Particular solutions in a convex hexagon

The vertices are A(0, 0), B(1, 0), C(4, 1), D(4, 2), E(2, 2) and F(0, 1), anticlockwise. Enclose the lowest eigenvalues of the continuum −∇² with hard walls.

Bounds are rounded outwards (lower ones down, upper ones up), and the relative error ε is rounded up.

In polar coordinates about a corner, with θ = 0 on the next side and continuous across the polygon, write [ν] = J_ν(2.3r) sin νθ. If ν is a multiple of 180°/angle, this vanishes on both adjacent sides. The sum u of the terms below solves −∇²u = 2.3²u exactly, and is fitted to be small on the walls. Every fit starts from an accurate finite-element estimate of the level.

corner | angle | terms | r, θ at (2.2, 1.2) | value there
A | 90° | 0.32[2] − 0.14[4] | 2.506, 28.6° | −0.100
B | 161.57° | 0.34[1.114] + 0.37[2.228] + 0.58[3.342] | 1.697, 26.6° | 0.361
C | 108.43° | 0.34[1.660] − 0.29[3.320] | 1.811, 83.7° | 0.161
D | 90° | 0.18[2] | 1.970, 24.0° | 0.028
E | 153.43° | 0.92[1.173] − 0.15[2.346] − 0.04[3.519] | 0.8246, 77.5° | 0.513
F | 116.57° | 0.68[1.544] − 0.3[3.088] | 2.209, 95.2° | 0.035

side | u at its midpoint, corner by corner | proved bound on its size along the side
AB | −0.009 + 0.030 − 0.165 + 0.169 = 0.025 | 0.027
BC | −0.0634 + 0.0159 + 0.1826 − 0.1355 = −0.0004 | 0.024
CD | 0.0867 − 0.0786 − 0.0502 + 0.0511 = 0.0090 | 0.012
DE | 0.007 − 0.070 + 0.107 − 0.047 = −0.003 | 0.029
EF | 0.126 − 0.024 − 0.079 − 0.018 = 0.005 | 0.029
FA | 0.0518 − 0.0084 + 0.0299 − 0.0686 = 0.0047 | 0.019

On the disc of radius 0.75 about (2.2, 1.2), the angular mean of u is 0.998 J₀(2.3r), whose square integrates to 0.998²π×0.75²(J₀² + J₁²), with J₀ = 0.384 and J₁ = 0.579 at the rim. So ‖u‖ ≥ 0.921. Then ε = (wall maximum)√area/‖u‖ ≤ 0.029√5.5/0.921 ≤ 0.074, and Moler–Payne puts a level between 2.3²/(1 ± ε), in [4.92, 5.72]. It is λ₁, since finite elements prove λ₂ ≥ 7.73. Longer sums, with the wavenumber refitted, give:

terms | relative error ε | lower | upper | time
16 | 0.049 | 5.06 | 5.59 | 0.1 s
24 | 0.0041 | 5.293 | 5.337 | 0.2 s
32 | 7.4×10⁻⁵ | 5.31466 | 5.31546 | 0.2 s
40 | 1.1×10⁻⁵ | 5.31500 | 5.31513 | 0.3 s
48 | 1.1×10⁻⁶ | 5.315058 | 5.315070 | 0.4 s

With one corner left out and all 32 terms placed at the others, ε is 0.059 without E (ν = 1.173), 0.025 without B (ν = 1.114), 0.0082 without F (ν = 1.544), 0.0051 without C (ν = 1.660), 8.7×10⁻⁵ without A (ν = 2) and 6.7×10⁻⁵ without D (ν = 2).

Higher levels are enclosed in the same way, and numbered by finite-element bounds on their neighbours.

level | the one before ≤ | the next ≥ | ε, 48 terms | enclosure
2 | 5.32 | 10.8 | 2.1×10⁻⁶ | 7.803108 to 7.803141
3 | 7.81 | 14.8 | 2.1×10⁻⁶ | 10.959252 to 10.959299
4 | 11.0 | 18.5 | 1.2×10⁻⁵ | 15.10422 to 15.10459